Closed-form bounds for [4]radialene in the Hubbard model

The molecule is C₈H₈, with the SMILES C=C1C(=C)C(=C)C1=C. Its eight carbons, numbered in that order, have one π orbital each, and the eight bonds are 1–2–3–4, 5–6, 7–8, 2–7, 3–5 and 5–7. The Hamiltonian is H = −t Σ hᵢⱼ + U Σ nᵢ↑nᵢ↓, where hᵢⱼ = Σσ (c†ᵢσ cⱼσ + h.c.) hops along a bond. Here t = 1 and U = 2.4, so energies are in units of t.

We bracket E₀, the lowest energy of this finite lattice model with eight π electrons, from the bond graph and its spectrum. Working figures are rounded, while bounds come from interval arithmetic.

Bounds are rounded outwards (lower ones down, upper ones up), and working figures to the nearest. Gaps and percentages come from the printed bounds.

The graph is bipartite, with the four atoms 1, 3, 6 and 7 on one sublattice and four on the other, so by Lieb's theorem the ground state has spin 0. Its adjacency matrix A has no zero eigenvalues, and the eigenvalues are ±x, where y = x² solves y⁴ − 8y³ + 14y² − 8y + 1 = 0. So x = 2.4142, 1 (twice) and 0.4142. Dropping the repulsion gives E₀ ≥ −2Σx ≥ −9.657.

Langer and Mattis's bound splits H − 4.8 by spin, into two copies of Tσ + 0.6Σsᵢ(nᵢσ − ½), where Tσ is one spin's hopping and sᵢ = 2nᵢ,−σ − 1 = ±1 is conserved. With s the diagonal matrix of those signs, each is at least −½tr√(A² + 0.36 − 0.6(As + sA)). Changing sign on one sublattice reverses only the last term, so by concavity it can be dropped:
E₀ ≥ 4.8 − tr√(A² + 0.36) ≈ 4.8 − 2(2.4876 + 2×1.1662 + 0.7291) = −6.2982, and the certified bound is E₀ ≥ −6.299.

Counting closed walks avoids the eigenvalues. From tr A² = 16, Jensen's inequality gives E₀ ≥ 4.8 − 8√(2 + 0.36) ≥ −7.490. The graph has eight bonds, 12 two-bond paths, 16 three-bond paths, four three-armed stars, one 4-cycle and four tailed 4-cycles, so tr A⁴ = 2×8 + 4×12 + 8×1 = 72 and tr A⁶ = 2×8 + 12×12 + 6×16 + 12×4 + 48×1 + 12×4 = 400. The Gauss rule with these moments of y = x² has nodes at the roots of 5y² − 32y + 19, 0.662 and 5.738, with weights 5.891 and 2.109. It can only overestimate √(y + 0.36), whose fourth derivative is negative, so E₀ ≥ −6.364, which recovers 95% of the 1.191 that Jensen lost.

For upper bounds, let the two spins fill the negative levels of −A with opposite staggered potentials ±Δ. At Δ = 0.7, with ω = √(x² + Δ²), each eigenvalue ±x contributes −x²/ω to the hopping energy and Δ/ω to the total staggered moment.

x | eigenvalues | ω | x²/ω | Δ/ω
2.4142 | 2 | 2.5136 | 2.3187 | 0.2785
1.0000 | 4 | 1.2207 | 0.8192 | 0.5734
0.4142 | 2 | 0.8134 | 0.2109 | 0.8606

The hopping energy is −8.3360, and the moment per atom is m = 0.57148. Each atom's double occupancy is (1 − mᵢ²)/4, and uneven moments only lower the total, so this spin-density wave's repulsion is at most 4.8(1 − m²) ≈ 3.2324, and E₀ ≤ −5.103. A self-consistent unrestricted determinant reaches −5.163, with |n↑ − n↓| = 0.67 (1, 4, 6, 8) and 0.43 (2, 3, 5, 7) on the atoms in brackets.

The free determinant Φ can also be mixed with Σ(nᵢ↑ − ½)(nᵢ↓ − ½)Φ. Φ's bond orders pᵢⱼ = (sign A)ᵢⱼ are 0.854 (1–2) and 0.354 (2–3) up to symmetry. Before rounding, they have Σp⁴ = 2.250 over all pairs and Σp³ = 2.664 over bonds. By Wick's theorem the new state has norm² v = (8 + 2×2.250)/16 = 0.781, and lies (9.657 + 2×2.664)/(4v) = 4.797 above Φ. This two-state mixture has about −4.857 + 2.3985 − √(2.3985² + 5.76v), and gives E₀ ≤ −5.660.

With the two-state mixture, −6.299 ≤ E₀ ≤ −5.660, a gap of 11% of that state's binding energy from separate atoms. Redoing the closed-form constructions at other U, with Δ retuned (to 0, the free determinant, for U ≤ 1), gives (with a dash where no state binds by more than 1):

U | E₀ ≥ | ≤ spin-density wave | ≤ two-state mixture | gap to the best of these
0.5 | −8.732 | −8.656 | −8.697 | 0.40%
1 | −7.945 | −7.656 | −7.814 | 1.7%
2 | −6.702 | −5.714 | −6.238 | 7.4%
4 | −5.048 | −3.525 | −3.531 | 43%
8 | −3.300 | −1.927 | 1.275 | 71%
16 | −1.880 | −0.990 | 10.397 | –